First stop band for sound in a laminate of five layers

Longitudinal waves cross an infinite laminate of period 1, obeying −(p u′)′ = λ w u with λ = (2πν)². Its layers have thicknesses d = 0.25, 0.25, 0.25, 0.2 and 0.05, moduli p = 1, 5, 5, 4 and 4, and densities w = 1, 12, 1.5, 1 and 1.5. Bound the frequencies ν₁ and ν₂ at the edges of the first gap.

Bounds are rounded outwards (lower ones down, upper ones up). Percentages come from the printed numbers, and those after “at least” are rounded down.

The edges are the two lowest antiperiodic eigenvalues λⱼ = 1/xⱼ, and by Hadamard's theorem the period's transfer matrix has (2 + tr T)/4 = Π(1 − λxⱼ). A layer with r = d/p, m = wd and φ² = λrm multiplies (u, pu′) by [[cos φ, r sin φ/φ], [−λm sin φ/φ, cos φ]]. The running product T is a power series with exact rational coefficients, shown here cut short and rounded:

through layer | r | m | T₁₁ | T₁₂ | T₂₁ | T₂₂
1 | 0.25 | 0.25 | 1 − 0.03125λ + 0.00016276λ² | 0.25 − 0.0026042λ | −0.25λ + 0.0026042λ² | 1 − 0.03125λ + 0.00016276λ²
2 | 0.05 | 3 | 1 − 0.11875λ + 0.0038867λ² | 0.3 − 0.024167λ | −3.25λ + 0.19010λ² | 1 − 0.85625λ + 0.030007λ²
3 | 0.05 | 0.375 | 1 − 0.290625λ + 0.015028λ² | 0.35 − 0.069948λ | −3.625λ + 0.26628λ² | 1 − 0.978125λ + 0.047463λ²
4 | 0.05 | 0.2 | 1 − 0.476875λ + 0.030101λ² | 0.4 − 0.12069λ | −3.825λ + 0.34286λ² | 1 − 1.0531λ + 0.066464λ²
5 | 0.0125 | 0.075 | 1 − 0.52516λ + 0.034618λ² | 0.4125 − 0.13404λ | −3.9λ + 0.38043λ² | 1 − 1.0836λ + 0.076014λ²

The full, unrounded product has
(2 + tr T)/4 ≈ 1 − 0.4021875 λ + 0.027657794 λ² − 0.00075171849 λ³ + 1.0969295×10⁻⁵ λ⁴ − 9.9805582×10⁻⁸ λ⁵ + …

The xⱼ are the Green's operator's eigenvalues, all positive, and Newton's identities give its traces sₙ = Σ xⱼⁿ:
s₁ = Σr Σm/4 = 0.4125×3.9/4 = 0.4021875
s₂ ≈ 0.4021875 s₁ − 0.027657794 × 2 ≈ 0.10643920
s₃ ≈ 0.4021875 s₂ − 0.027657794 s₁ + 0.00075171849 × 3 ≈ 0.033940052
s₄ ≈ 0.4021875 s₃ − 0.027657794 s₂ + 0.00075171849 s₁ − 1.0969295×10⁻⁵ × 4 ≈ 0.010964846
s₅ ≈ 0.4021875 s₄ − 0.027657794 s₃ + 0.00075171849 s₂ − 1.0969295×10⁻⁵ s₁ + 9.9805582×10⁻⁸ × 5 ≈ 0.0035473167

Since x₁ ≤ s₁, ν₁ ≥ 0.250 (Lyapunov, Krein). The ratio sₙ/sₙ₋₁ bounds x₁ from below, being a weighted mean of the xⱼ. Likewise the roots of (s₃ − xs₂)(s₅ − xs₄) = (s₄ − xs₃)² are Ritz values, and bound x₁ and x₂ from below. From these s₂ to s₅, x² − 0.3578683x + 0.01109762 ≈ 0, so x₁ ≥ 0.32357 and x₂ ≥ 0.0342. Each leaves less of s₅ for the other: x₁⁵ + x₂⁵ ≤ s₅, with x₂ ≤ x₁, gives x₁ ≤ 0.32358 and x₂ ≤ 0.0545. The exact traces confirm all four. Without rounding, in terms of ν = 1/(2π√x), and ending at other traces, against a true gap of about 0.5275 (uncertified, from the roots of 2 + tr T):

last trace | ν₁ | ν₂ | share of the gap proved
1 | ≥ 0.250 | ≥ 0.354 | none
2 | [0.278, 0.310] | ≥ 0.364 | 10.2%
3 | [0.2797, 0.2819] | ≥ 0.469 | 35.5%
4 | [0.27978, 0.27989] | [0.577, 1.120] | 56.3%
5 | [0.2797890, 0.2797921] | [0.689, 0.860] | 77.6%
6 | [0.2797893, 0.2797895] | [0.757, 0.820] | 90.5%
7 | [0.2797893, 0.2797894] | [0.789, 0.811] | 96.5%
8 | [0.2797893, 0.2797894] | [0.8018, 0.8083] | 99.0%
9 | [0.2797893, 0.2797894] | [0.8056, 0.8076] | 99.7%

Nine traces take 15 ms and forbid 0.2797894 < ν < 0.8056, a band 97% as wide as its central frequency. By their upper bounds, the two edges supply at least 80% and 9.6% of s₁, and 99% and 0.17% of s₃. The travel time is Σ√(rm) ≈ 0.250 + 0.387 + 0.137 + 0.100 + 0.0306, so Bragg's condition gives ν ≈ 0.553, inside the gap.